Three lower bounds compared for a quadratic-plus-quartic potential in three dimensions

(a) A particle in three dimensions has H = −∇² + V with V = 4r⁴ + r²/4 (ħ²/2m = 1). E₀ is its lowest energy with angular momentum ℓ = 2. Bound E₀ by a solvable potential, by a factorization and by Temple's inequality.
(b) As in (a), with V = 4r⁴ + r²/2.

Bounds are rounded outwards (lower ones down, upper ones up), and energy variances are rounded up. Gaps, percentages and ratios of misses come from the rounded numbers as printed.

(a) Writing ψ = r²Yf(r), with Y a spherical harmonic, makes f a radial function in 7 dimensions, with ∇²f = f″ + 6f′/r and weight r⁶.

The harmonic potential V₀ = 9r² has levels eₙ = 3(4n + 7). Since
  V − V₀ + 24/5 = 4r⁴ − 35r²/4 + 24/5 = 4(r² − 35/32)² + 19/1280 ≥ 0
min–max gives E₀ ≥ 21 − 24/5 = 81/5.

For real W(r), integrating ‖f′ + Wf‖² by parts gives H = A†A + U, with A = d/dr + W and U = V + div W − W², where div W = W′ + 6W/r (it is enough to treat f that vanish near r = 0). As A†A ≥ 0, E₀ ≥ inf U, and a number lies under U if the difference can be written with no negative term. With W = br² + a, U = (4 − b²)r⁴ + (1/4 − 2ab)r² + 8br − a² + 6a/r, and inf U is largest near a = 1.18 and b = 1.97. For W = 39r²/20 + 6/5,
  div W = 78r/5 + 36/(5r) and W² = 1521r⁴/400 + 117r²/25 + 36/25
  U = 79r⁴/400 − 443r²/100 + 78r/5 − 36/25 + 36/(5r)
  r(U − 171/10) = 79r⁵/400 − 443r³/100 + 78r²/5 − 927r/50 + 36/5 = (r − 1)²[(r − 2)²(79r/400 + 237/200) + 9r/80 + 521/320] + (1859/1600)(r − 11/13)² ≥ 0
so E₀ ≥ 171/10 = 17.1.

Let E₁ be the next level in this sector. The harmonic potential V₀ = 49r²/4 has levels eₙ = (7/2)(4n + 7). Since
  V − V₀ + 9 = 4r⁴ − 12r² + 9 = 4(r² − 3/2)² ≥ 0
min–max gives E₁ ≥ 77/2 − 9 = 59/2. If E₁ ≥ ρ, then (H − E₀)(H − ρ) ≥ 0, so a state of mean energy η < ρ and variance σ² gives Temple's bounds η − σ²/(ρ − η) ≤ E₀ ≤ η.

For f = φ = e^(−7r²/4), (H − 49/2)f = (4r⁴ − 12r²)φ. Averaging over the normalized φ², ⟨rⁿ⁺²⟩/⟨rⁿ⟩ = (n + 7)/7, so ⟨r²⟩ = 1, ⟨r⁴⟩ = 9/7, ⟨r⁶⟩ = 99/49 and ⟨r⁸⟩ = 1287/343. Then
  (f, (H − 49/2)f) = ⟨4r⁴ − 12r²⟩ = 36/7 − 12 = −48/7
  ‖(H − 49/2)f‖² = ⟨16r⁸ − 96r⁶ + 144r⁴⟩ = 20592/343 − 9504/49 + 1296/7 = 17568/343
so η = 49/2 − 48/7 = 247/14 and σ² = 17568/343 − (48/7)² = 1440/343. Thus E₀ ≥ 247/14 − (1440/343)/(59/2 − 247/14) = 140627/8134 > 17.28.

So 17.28 ≤ E₀ ≤ 17.65, a gap of 2.1% of the height above the bottom of the well. Numerically (uncertified) E₀ ≈ 17.479. On the same scale the lower bounds 16.20, 17.10 and 17.28 miss it by 7.3%, 2.2% and 1.1%, and the upper by 0.98%. Here Temple's inequality comes 0.379/0.199 ≈ 1.9 times closer than the factorization.

(b) The harmonic potential V₀ = 9r² has levels eₙ = 3(4n + 7). Since
  V − V₀ + 289/64 = 4r⁴ − 17r²/2 + 289/64 = 4(r² − 17/16)² ≥ 0
min–max gives E₀ ≥ 21 − 289/64 = 1055/64.

With W = br² + a, U = (4 − b²)r⁴ + (1/2 − 2ab)r² + 8br − a² + 6a/r, and inf U is largest near a = 1.21 and b = 1.98. For W = 39r²/20 + 5/4,
  div W = 78r/5 + 15/(2r) and W² = 1521r⁴/400 + 39r²/8 + 25/16
  U = 79r⁴/400 − 35r²/8 + 78r/5 − 25/16 + 15/(2r)
  r(U − 347/20) = 79r⁵/400 − 35r³/8 + 78r²/5 − 1513r/80 + 15/2 = (r − 1)²[(r − 2)²(79r/400 + 237/200) + 67r/400 + 187/80] + (9/16)(r − 13/15)² ≥ 0
so E₀ ≥ 347/20 = 17.35.

The harmonic potential V₀ = 16r² has levels eₙ = 4(4n + 7). Since
  V − V₀ + 121/8 = 4r⁴ − 31r²/2 + 121/8 = 4(r² − 31/16)² + 7/64 ≥ 0
min–max gives E₁ ≥ 44 − 121/8 = 231/8.

For f = φ = e^(−7r²/4), (H − 49/2)f = (4r⁴ − 47r²/4)φ. Averaging over the normalized φ², ⟨rⁿ⁺²⟩/⟨rⁿ⟩ = (n + 7)/7, so ⟨r²⟩ = 1, ⟨r⁴⟩ = 9/7, ⟨r⁶⟩ = 99/49 and ⟨r⁸⟩ = 1287/343. Then
  (f, (H − 49/2)f) = ⟨4r⁴ − 47r²/4⟩ = 36/7 − 47/4 = −185/28
  ‖(H − 49/2)f‖² = ⟨16r⁸ − 94r⁶ + 2209r⁴/16⟩ = 20592/343 − 9306/49 + 19881/112 = 261369/5488
so η = 49/2 − 185/28 = 501/28 and σ² = 261369/5488 − (185/28)² < 3.98. Thus E₀ ≥ 501/28 − 3.98/(231/8 − 501/28) > 17.53.

So 17.53 ≤ E₀ ≤ 17.90, a gap of 2.1% of the height above the bottom of the well. Numerically (uncertified) E₀ ≈ 17.745. On the same scale the lower bounds 16.48, 17.35 and 17.53 miss it by 7.1%, 2.2% and 1.2%, and the upper by 0.87%. Here Temple's inequality comes 0.395/0.215 ≈ 1.8 times closer than the factorization.